Ground-state bootstrap of a loop of three Josephson junctions

Superconducting islands 1 and 2 and the ground, 0, are joined by the junctions 1–0 (area 2), 1–2 (flux phase π/2) and 2–0 (two pairs at a time). A junction of the default area, 1, has capacitance C and Josephson energy 10, in units of e²/2C. A further capacitance C joins each of 1–0 and 2–0. H = 4nᵀc⁻¹n + V, where c is the capacitance matrix in units of C, nⱼ = −i ∂/∂φⱼ counts Cooper pairs, with no cut-off, and
  V = −20 cos φ₁ + 10 sin(φ₁ − φ₂) − 10 cos 2φ₂.
Bound the ground energy E₀ on both sides.

Bounds are rounded outwards (lower ones down, upper ones up). Gaps and growth factors come from the printed numbers.

Here c = [4, −1; −1, 3], so the charging energy is (12n₁² + 8n₁n₂ + 16n₂²)/11. The ground state is invariant under (φ₁, φ₂) → (−φ₁, −φ₂ + π). For an angle θ, write i[H, θ] = 2κm with [θ, m] = i, and V′ = i[m, V]. The stationarity of m sin tθ is the recursion 2κt⟨m cos tθ m⟩ = ⟨V′ sin tθ⟩ − ½κt³⟨cos tθ⟩. For instance, at t = 1:
  θ = φ₁: κ = 12/11, m = (3n₁ + n₂)/3, V′ = (60 sin φ₁ + 20 cos(φ₁ − φ₂) + 20 sin 2φ₂)/3
    ⟨m cos θ m⟩ = (165 − 9⟨cos φ₁⟩ + 55⟨sin φ₂⟩ − 165⟨cos 2φ₁⟩ + 55⟨sin(2φ₁ − φ₂)⟩ − 55⟨cos(φ₁ + 2φ₂)⟩ + 55⟨cos(φ₁ − 2φ₂)⟩)/36
  θ = φ₁ − φ₂: κ = 20/11, m = 0.4n₁ − 0.6n₂, V′ = 8 sin φ₁ + 10 cos(φ₁ − φ₂) − 12 sin 2φ₂
    ⟨m cos θ m⟩ = 1.1⟨cos φ₂⟩ + 1.65⟨cos(φ₁ + φ₂)⟩ − 0.25⟨cos(φ₁ − φ₂)⟩ − 1.1⟨cos(2φ₁ − φ₂)⟩ + 1.375⟨sin(2φ₁ − 2φ₂)⟩ − 1.65⟨cos(φ₁ − 3φ₂)⟩
  θ = 2φ₂: κ = 64/11, m = 0.125n₁ + 0.5n₂, V′ = 2.5 sin φ₁ − 3.75 cos(φ₁ − φ₂) + 10 sin 2φ₂
    ⟨m cos θ m⟩ = (440 − 165⟨sin(φ₁ + φ₂)⟩ − 256⟨cos 2φ₂⟩ − 110⟨cos(φ₁ + 2φ₂)⟩ + 110⟨cos(φ₁ − 2φ₂)⟩ + 165⟨sin(φ₁ − 3φ₂)⟩ − 440⟨cos 4φ₂⟩)/1024

For a real periodic F, H is the local energy ε = (H exp F)/exp F plus a positive form in the operators ∂ⱼ − ∂ⱼF. Take
  F = 2.2 cos φ₁ − 0.9 sin(φ₁ − φ₂) + 0.7 cos 2φ₂
  ∂₁F = −2.2 sin φ₁ − 0.9 cos(φ₁ − φ₂)
  ∂₂F = 0.9 cos(φ₁ − φ₂) − 1.4 sin 2φ₂
  ε = (−2641 − 9680 cos φ₁ − 792 sin φ₂ + 1452 cos 2φ₁ + 756 sin(φ₁ + φ₂) + 4600 sin(φ₁ − φ₂) − 3260 cos 2φ₂ − 792 sin(2φ₁ − φ₂) + 616 cos(φ₁ + 2φ₂) − 616 cos(φ₁ − 2φ₂) − 405 cos(2φ₁ − 2φ₂) − 756 sin(φ₁ − 3φ₂) + 784 cos 4φ₂)/550
A sum of squares proves ε ≥ −26.6, so E₀ ≥ −26.6. With more harmonics,
  F = 2.91 cos φ₁ − 0.09 sin φ₂ − 0.13 cos 2φ₁ − sin(φ₁ − φ₂) + 0.73 cos 2φ₂ − 0.07 sin(2φ₁ − φ₂)
  ε = (−392247 − 884404 cos φ₁ − 132292 sin φ₂ + 223095 cos 2φ₁ + 92762 sin(φ₁ + φ₂) + 465132 sin(φ₁ − φ₂) − 316724 cos 2φ₂ − 45396 cos 3φ₁ + 4556 sin(2φ₁ + φ₂) − 132732 sin(2φ₁ − φ₂) + 84972 cos(φ₁ + 2φ₂) − 79572 cos(φ₁ − 2φ₂) − 10512 sin 3φ₂ + 2028 cos 4φ₁ − 9970 sin(3φ₁ − φ₂) − 7592 cos(2φ₁ + 2φ₂) − 42156 cos(2φ₁ − 2φ₂) − 87600 sin(φ₁ − 3φ₂) + 85264 cos 4φ₂ + 1820 sin(4φ₁ − φ₂) − 9800 cos(3φ₁ − 2φ₂) − 4088 sin(2φ₁ − 3φ₂) − 588 cos(4φ₁ − 2φ₂))/55000
Now ε ≥ −26, so E₀ ≥ −26.

At level L, an operator O combines products of up to L of V's exponentials, and of up to L − 1 with one nⱼ. Every state has ⟨O†O⟩ ≥ 0, and the ground state is stationary and has ⟨O†[H, O]⟩ ≥ 0 too. The least and greatest ⟨H⟩ that they allow bound E₀, by exactly checked semidefinite duals. The gap is from the lower bound to the best trial energy, relative to the zero-point energy, E₀ − min V ≈ 8.35.

L | operators | lower, from ⟨O†O⟩ alone | lower | upper | gap | seconds
1 | 9 | −31.45 | −31.33 | none | 0.77 | 0.07
2 | 39 | −25.004 | −24.9384 | −23.62 | 7.7×10⁻⁴ | 0.5
3 | 103 | −24.944 | −24.932037 | −24.76 | 1.2×10⁻⁵ | 12

Trial states give E₀ ≤ −24.59 (a product state) and E₀ ≤ −24.931937 (all |nⱼ| ≤ 15). With constraints left out at level 2:

restriction | lower | distance from the best trial energy grows by
no exponential multiplies an nⱼ | −25.07 | ×21
⟨O†[H, O]⟩ ≥ 0 only at level 1, stationarity kept | −25.001 | ×11
no product of two exponentials | −25.48 | ×85
no new operator uses φ₁ − φ₂ | −25.026 | ×15
no new operator uses 2φ₂ | −25.20 | ×41

The constraints bound other means too. The last two columns are uncertified.

mean of | certified at level 2, with ⟨H⟩ ≤ the trial energy | an optimum of ⟨O†O⟩ ≥ 0 at level 1 | product state
cos φ₁ | [0.8544, 0.8567] | 0.93 | 0.86
sin(φ₁ − φ₂) | [−0.5513, −0.5418] | −0.90 | −0.50
cos 2φ₂ | [0.593, 0.625] | 0.76 | 0.65
n₁² | [1.670, 1.682] | 1.70 | 1.59
n₁n₂ | [−0.430, −0.415] | −0.47 | 0 within 10⁻⁴
n₂² | [1.46, 1.59] | 1.53 | 1.60

The harmonic approximation min V + ½Σω, with min V ≈ −33.284 and ω ≈ 6.95, 10.92, gives −24.349, which is provably too high.